C–D stretches of methyl hypochlorite, deuterated, with 2 quanta

In methyl hypochlorite (SMILES COCl), take 3 C–D bonds that share their C atom (with D in place of H), and no other motion. With Δrᵢ a bond's extension and Morse parameters a = (1.92, 1.95, 1.95) Å⁻¹, let xᵢ = aᵢΔrᵢ ∈ ℝ, pᵢ = −i∂/∂xᵢ and yᵢ = 1 − exp(−xᵢ). Masses, angles and B3LYP/def2-SVP force constants, rounded, give in cm⁻¹

H = 36p₁² + 37.2(p₂² + p₃²) − 3.47(p₁p₂ + p₁p₃) − 3.56p₂p₃ + 36200y₁² + 34200(y₂² + y₃²) + 300(y₁y₂ + y₁y₃) + 530y₂y₃.

With eigenvalues E₀ ≤ E₁ ≤ … counted by multiplicity, enclose the cluster E₄ to E₉, in which the bonds share 2 quanta. All claims are about this model, not about experiment.

Bounds, including derived ones and the highest Ritz value, are rounded outwards (lower ones down, upper ones up), and the fraction paid for each cross term is rounded up. Percentages come from the printed numbers.

Uncoupled, the Morse levels are 2283.156(v + ½) − 36(v + ½)² for bond 1 and 2255.872(v + ½) − 37.2(v + ½)² for bonds 2, 3. In products of those states the cluster's diagonal energies are 7721.1 for |200⟩; 7763.8 for |110⟩, |101⟩; 7659.6 for |020⟩, |002⟩; 7734.6 for |011⟩. Moving one quantum gives elements such as ⟨200|H|110⟩ = −64.3, ⟨110|H|101⟩ = −43.0, ⟨110|H|020⟩ = −64.2, ⟨110|H|011⟩ = −46.6 and ⟨020|H|011⟩ = −59.2; for harmonic bonds 1 and 2 with a single quantum it would be −1.735·31.01 + 150/31.01 = −49.0, where 31.01 is the geometric mean of √(36200/36) and √(34200/37.2). The eigenvalues of this block are the usual local-mode estimate, and are not bounds.

To count levels, pay for each cross term out of its two squares (2|ab| ≤ a² + b²). That leaves 0.904 of the pᵢ² terms and (0.99, 0.987, 0.987) of the yᵢ² terms, so H is at least a sum of Morse oscillators with levels 2159.918(v + ½) − 32.544(v + ½)² for bond 1 and 2130.872(v + ½) − 33.6288(v + ½)² for bonds 2, 3. It gives E₄ ≥ 7245.8, which is 287 too low. But it has just 10 states with at most 2 quanta, and the lowest of the others, |003⟩, proves E₁₀ ≥ 9174.9.

That is 1339 above the highest Ritz value in those 10 products, 7836.32, so Temple's inequality, with that Ritz vector's variance, gives E₉ ≥ 7823.48. For the other levels it would divide by spacings inside the cluster. Lehmann's method needs only the outer gap: if (H − λ)(H − 9174.9) is negative on a j-dimensional space, then E_(10−j) > λ. The table gives the distance between Lehmann's and Ritz's bounds before rounding, for three levels and for the widest in the cluster, which is also given relative to the cluster's spread of 299.

quanta in the basis | functions | E₀ | E₄ | E₉ | widest | widest/spread | time
≤ 2 | 10 | 0.12 | 26 | 13 | 26 | 8.7% | 40 ms
≤ 4 | 35 | 0.0010 | 3.0 | 1.2 | 3.0 | 1.0% | 80 ms
≤ 6 | 84 | 1.2×10⁻⁵ | 0.032 | 0.018 | 0.032 | 0.011% | 100 ms
≤ 8 | 165 | 4.2×10⁻⁷ | 0.00061 | 0.00033 | 0.00061 | 0.00020% | 400 ms

The best enclosures are 3367.75824 ≤ E₀ ≤ 3367.75825 and the following. The last column is the Ritz state's weight on products with all quanta in one bond, uncertified.

level | enclosure | block's eigenvalue | which is | weight
E₄ | [7533.01835, 7533.01897] | 7541.86 | too high | 0.48
E₅ | [7630.44481, 7630.44530] | 7636.78 | too high | 0.87
E₆ | [7666.45243, 7666.45288] | 7672.82 | too high | 0.78
E₇ | [7779.87398, 7779.87441] | 7783.92 | too high | 0.41
E₈ | [7827.05739, 7827.05774] | 7831.06 | too high | 0.13
E₉ | [7832.32418, 7832.32452] | 7836.07 | too high | 0.32

The same calculation encloses the lower clusters. The lowest 3 levels of a cluster span [153.09, 153.10] with 1 quantum and [133.43, 133.44] with 2. So for these C–D bonds the span provably shrinks from 1 to 2 quanta.

Gaps and ratios use the printed bounds unless stated. Intermediate decimals and uncertified values are each rounded from full precision.